A lower bound worked in full for SiNS, (5e, 4o)

The model geometry is linear, with these bond lengths in Å: Si–N 1.61; N–S 1.59. H is the Coulomb Hamiltonian of 5 electrons in the 4 natural orbitals of a ²B₁ CASSCF/cc-pVDZ solution, with 16 inner orbitals (10 a₁, 3 b₁, 3 b₂) kept full.

Orbitals (C2v labels; main atomic weights):
1 (b₂): π(N–S); S 3p 86%, N 2p 14%
2 (a₁): σ(N–S); N 2p 43%, S 3p 39%
3 (b₁): mixed π; S 3p 81%, Si 3p 10%
4 (a₁): σ*(N–S); S 3p 49%, N 2p 25%

With E_pq = Σ_σ a†_pσ a_qσ, and leaving out the constant energy of the nuclei and inner orbitals, H = Σ h_pq E_pq + ½ Σ (pq|rs)(E_pq E_rs − δ_qr E_ps). The integrals below, rounded to whole millihartrees (mEh), define this finite model, whose lower bounds say nothing about the continuum. Those not related to them by permutation symmetry are zero.
h₁₁ = −2054, h₂₂ = −2605, h₃₃ = −1830, h₄₄ = −1707, h₂₄ = 52
(11|11) = 442, (22|22) = 657, (33|33) = 401, (44|44) = 659, (11|22) = 415, (11|33) = 376, (11|44) = 433, (22|33) = 373, (22|44) = 637, (33|44) = 394
(12|12) = 24, (13|13) = 19, (14|14) = 24, (23|23) = 9, (24|24) = 167, (34|34) = 18
(11|24) = 27, (12|14) = 11, (22|24) = −122, (23|34) = 7, (24|33) = 32, (24|44) = −117

Enclose its lowest doublet energy E by a trial state and a certificate short enough to check.

Energy bounds are rounded outwards (lower ones down, upper ones up), and floors on eigenvalues and the certificate's constant are rounded down. Gaps come from the printed energies.

The determinant Φ with occupations |2210⟩ has E₀ = 2h₁₁ + 2h₂₂ + h₃₃ + (11|11) + (22|22) + 4(11|22) + 2(11|33) + 2(22|33) − 2(12|12) − (13|13) − (23|23) = −6967. These orthogonal functions have its spin:
E₄₂²Φ/2, with coupling to Φ (24|24) = 167, lies −2h₂₂ + 2h₄₄ − (22|22) + (44|44) − 4(11|22) + 4(11|44) − 2(22|33) + 2(33|44) + 2(12|12) − 2(14|14) + (23|23) − (34|34) = 1903 above it
E₄₁²Φ/2, with coupling to Φ (14|14) = 24, lies −2h₁₁ + 2h₄₄ − (11|11) + (44|44) − 4(11|22) − 2(11|33) + 4(22|44) + 2(33|44) + 2(12|12) + (13|13) − 2(24|24) − (34|34) = 1550 above it
On Φ and these, H − E₀ has the lower triangle [0; 167, 1903; 24, 24, 1550]. The coefficients 1, −0.09, −0.01 give E ≤ −6967 − 14.9275/1.0082 ≤ −6981.80. Full CI, which is numerically exact, gives E ≤ −6981.957, so the correlation energy E₀ − E is 14.957 mEh.

On 5 electrons, H is a sum over pairs of K = (h + h′)/4 + v, where h and h′ act on the pair's two electrons and v is their repulsion. A doublet has on average 4 singlet and 6 triplet pairs. Each costs at least K's lowest eigenvalue for its spin (the D condition). The normalized pair 11 has 2×(−2054)/4 + 442 = −585.0, and 12 has (−2054 − 2605)/4 + 415 ± 24. Here are K's blocks, as rounded lower triangles, each with a floor on its eigenvalues that was proved by exact elimination.
Singlet 11, 22, 24, 33, 44: [−585.0; 24.0, −645.5; 15.6, −154.1, −274.0; 19.0, 9.0, 9.9, −514.0; 24.0, 167.0, −147.1, 18.0, −194.5] ≥ −729.5
Singlet 12, 14: [−725.8; 51.0, −483.3] ≥ −736.1
Singlet 13: −576.0
Singlet 23, 34: [−726.8; 52.0, −472.3] ≥ −737.1
Triplet 12, 14: [−773.8; 29.0, −531.3] ≥ −777.3
Triplet 13: −614.0
Triplet 23, 34: [−744.8; −38.0, −508.3] ≥ −750.8
Triplet 24: −608.0
So E ≥ −4×737.1 − 6×777.3 = −7612.2, a gap of 4214% of the correlation energy.

Holes give the Q condition. The full shell has the Fock elements F₁₁ = −2054 + 442 + 2×415 − 24 + 2×376 − 19 + 2×433 − 24 = 769, F₂₂ = −2605 + 657 + 2×415 − 24 + 2×373 − 9 + 2×637 − 167 = 702, F₃₃ = −1830 + 401 + 2×376 − 19 + 2×373 − 9 + 2×394 − 18 = 811, F₄₄ = −1707 + 659 + 2×433 − 24 + 2×637 − 167 + 2×394 − 18 = 1671 and F₂₄ = −87, and the energy tr(h + F) = −4243. Its 3 holes have −F for h and the same repulsion, and form 1.5 singlet and 1.5 triplet pairs.
Singlet 11, 22, 24, 33, 44: [−327.0; 24.0, −45.0; 15.6, −111.0, −382.5; 19.0, 9.0, 9.9, −410.0; 24.0, 167.0, −103.9, 18.0, −1012.0] ≥ −1052.0
Singlet 12, 14: [−296.5; 81.5, −763.0] ≥ −776.9
Singlet 13: −395.0
Singlet 23, 34: [−374.5; 82.5, −829.0] ≥ −843.6
Triplet 12, 14: [−344.5; 59.5, −811.0] ≥ −818.5
Triplet 13: −433.0
Triplet 23, 34: [−392.5; −68.5, −865.0] ≥ −874.8
Triplet 24: −716.5
So E ≥ −4243 − 1.5×1052.0 − 1.5×874.8 = −7133.2, a gap of 1011%.

Subtracting squares first does better. Let γ_pq = ⟨E_pq⟩ and Γ_pq,rs = Σ_στ ⟨a†_pσ a†_qτ a_sτ a_rσ⟩ = Γ_qp,sr = Γ_rs,pq in a real state, so that ⟨H⟩ = Σ h_pq γ_pq + ½ Σ (pr|qs) Γ_pq,rs. ‖B‖² is ⟨B†B⟩ summed over any spin components, P†_pq = a†_p↑a†_q↓ + a†_q↑a†_p↓ (one term if p = q), T†_pq creates a normalized triplet pair, and σ_pq = a†_p σ a_q with Pauli's matrices.
s₁ = ‖P†₂₄ − 0.44P†₂₂ − 0.04P†₄₄‖² = 2.1952 − 1.1936γ₂₂ − 1.0016γ₄₄ + 0.96γ₂₄ + 0.0968Γ₂₂,₂₂ + Γ₂₄,₂₄ + Γ₂₄,₄₂ + 0.0008Γ₄₄,₄₄ − 0.88Γ₂₂,₂₄ + 0.0176Γ₂₂,₄₄ − 0.08Γ₂₄,₄₄
s₂ = ‖σ₂₄ − 0.09σ₄₂ − 0.02σ₃₃‖² = 0.0243γ₂₂ + 0.0012γ₃₃ + 3γ₄₄ − 2.0162Γ₂₄,₂₄ − 1.0081Γ₂₄,₄₂ − 0.0012Γ₃₃,₃₃ + 0.54Γ₂₂,₄₄ + 0.0728Γ₂₃,₃₄ + 0.0364Γ₂₃,₄₃
s₃ = ‖T†₁₃‖² = 3 − 1.5γ₁₁ − 1.5γ₃₃ + 0.5Γ₁₃,₁₃ − 0.5Γ₁₃,₃₁
s₄ = ‖P†₁₁ + 0.13P†₂₂ + 0.04P†₄₄‖² = 1.0185 − γ₁₁ − 0.0169γ₂₂ − 0.0016γ₄₄ + 0.5Γ₁₁,₁₁ + 0.00845Γ₂₂,₂₂ + 0.0008Γ₄₄,₄₄ + 0.13Γ₁₁,₂₂ + 0.04Γ₁₁,₄₄ + 0.0052Γ₂₂,₄₄
s₅ = ‖P†₁₃‖² = 2 − γ₁₁ − γ₃₃ + Γ₁₃,₁₃ + Γ₁₃,₃₁
s₆ = ‖P†₃₃ + 0.1P†₂₂‖² = 1.01 − 0.01γ₂₂ − γ₃₃ + 0.005Γ₂₂,₂₂ + 0.5Γ₃₃,₃₃ + 0.1Γ₂₂,₃₃
s₇ = ‖P†₂₄ + 0.32P†₁₁‖² = 2.1024 − 0.1024γ₁₁ − γ₂₂ − γ₄₄ + 0.0512Γ₁₁,₁₁ + Γ₂₄,₂₄ + Γ₂₄,₄₂ + 0.64Γ₁₁,₂₄
s₈ = ‖E₁₂ + 0.77E₁₄‖² = γ₂₂ + 0.5929γ₄₄ + 1.54γ₂₄ + Γ₁₂,₂₁ + 0.5929Γ₁₄,₄₁ + 1.54Γ₁₂,₄₁
s₉ = ‖σ₄₄‖² = 3γ₄₄ − 3Γ₄₄,₄₄
s₁₀ = ‖P†₃₃ + 0.36P†₁₁‖² = 1.1296 − 0.1296γ₁₁ − γ₃₃ + 0.0648Γ₁₁,₁₁ + 0.5Γ₃₃,₃₃ + 0.36Γ₁₁,₃₃

In ⟨H⟩ − 315s₁ − 191s₂ − 155.7s₃ − 170s₄ − 87.9s₅ − 80s₆ − 42s₇ − 15s₈ − 92.8s₉ − 44.5s₁₀, these coefficients change:
constant: −2.1952×315 − 3×155.7 − 1.0185×170 − 2×87.9 − 1.01×80 − 2.1024×42 − 1.1296×44.5 ≥ −1726.91
γ₁₁: −2054 + 1.5×155.7 + 170 + 87.9 + 0.1024×42 + 0.1296×44.5 ≈ −1552.48
γ₂₂: −2605 + 1.1936×315 − 0.0243×191 + 0.0169×170 + 0.01×80 + 42 − 15 ≈ −2202.98
γ₃₃: −1830 − 0.0012×191 + 1.5×155.7 + 87.9 + 80 + 44.5 ≈ −1384.28
γ₄₄: −1707 + 1.0016×315 − 3×191 + 0.0016×170 + 42 − 0.5929×15 − 3×92.8 ≈ −2209.52
γ₂₄: 104 − 0.96×315 − 1.54×15 = −221.5
Γ₁₁,₁₁: 221 − 0.5×170 − 0.0512×42 − 0.0648×44.5 ≈ 130.97
Γ₁₂,₂₁: 24 − 15 = 9
Γ₁₃,₁₃: 376 − 0.5×155.7 − 87.9 = 210.25
Γ₁₃,₃₁: 19 + 0.5×155.7 − 87.9 = 8.95
Γ₁₄,₄₁: 24 − 0.5929×15 ≈ 15.11
Γ₂₂,₂₂: 328.5 − 0.0968×315 − 0.00845×170 − 0.005×80 ≈ 296.17
Γ₂₄,₂₄: 637 − 315 + 2.0162×191 − 42 ≈ 665.09
Γ₂₄,₄₂: 167 − 315 + 1.0081×191 − 42 ≈ 2.55
Γ₃₃,₃₃: 200.5 + 0.0012×191 − 0.5×80 − 0.5×44.5 ≈ 138.48
Γ₄₄,₄₄: 329.5 − 0.0008×315 − 0.0008×170 + 3×92.8 ≈ 607.51
Γ₁₁,₂₂: 24 − 0.13×170 = 1.9
Γ₁₁,₂₄: 22 − 0.64×42 = −4.88
Γ₁₁,₃₃: 19 − 0.36×44.5 = 2.98
Γ₁₁,₄₄: 24 − 0.04×170 = 17.2
Γ₁₂,₄₁: 22 − 1.54×15 = −1.1
Γ₂₂,₂₄: −244 + 0.88×315 = 33.2
Γ₂₂,₃₃: 9 − 0.1×80 = 1
Γ₂₂,₄₄: 167 − 0.0176×315 − 0.54×191 − 0.0052×170 ≈ 57.43
Γ₂₃,₃₄: 14 − 0.0728×191 ≈ 0.1
Γ₂₃,₄₃: 64 − 0.0364×191 ≈ 57.05
Γ₂₄,₄₄: −234 + 0.08×315 = −208.8
Sharing each, unrounded, among its equal moments gives new integrals, and a new K.
Singlet 11, 22, 24, 33, 44: [−514.31; 1.90, −509.15; −3.45, −15.68, −435.48; 2.98, 1.00, 9.90, −415.18; 17.20, 57.43, −186.80, 18.00, 110.27] ≥ −515.05
Singlet 12, 14: [−514.87; −1.24, −492.39] ≥ −514.94
Singlet 13: at least −515.00
Singlet 23, 34: [−514.82; 0.88, −486.45] ≥ −514.85
Triplet 12, 14: [−532.87; −0.14, −522.61] ≥ −532.88
Triplet 13: at least −532.90
Triplet 23, 34: [−532.82; −0.79, −522.45] ≥ −532.88
Triplet 24: at least −440.58
So E ≥ −1726.91 − 4×515.05 − 6×532.90 = −6984.51, a gap of 17%, and with the short trial state −6984.51 ≤ E ≤ −6981.80.

What each square buys, with the weights optimized afresh each time:
square | E ≥ with those up to it | E ≥ with all but it
s₁ | −7382 | −7316
s₂ | −7269 | −7270
s₃ | −7219 | −7158.2
s₄ | −7161.9 | −7172.1
s₅ | −7106.5 | −7083.6
s₆ | −7073.3 | −6997.6
s₇ | −7032.1 | −7002.6
s₈ | −7008.5 | −7026.3
s₉ | −6988.8 | −7002.3
s₁₀ | −6984.0 | −6988.8

A semidefinite program over all squares of aa, a†a† and a†a (DQG) certifies −6982.175 (a gap of 1.5%, in 0.08 s). Adding T1 and T2′, the sums of two squares of cubic operators whose three-electron terms cancel, gives −6981.958 (exact but for rounding).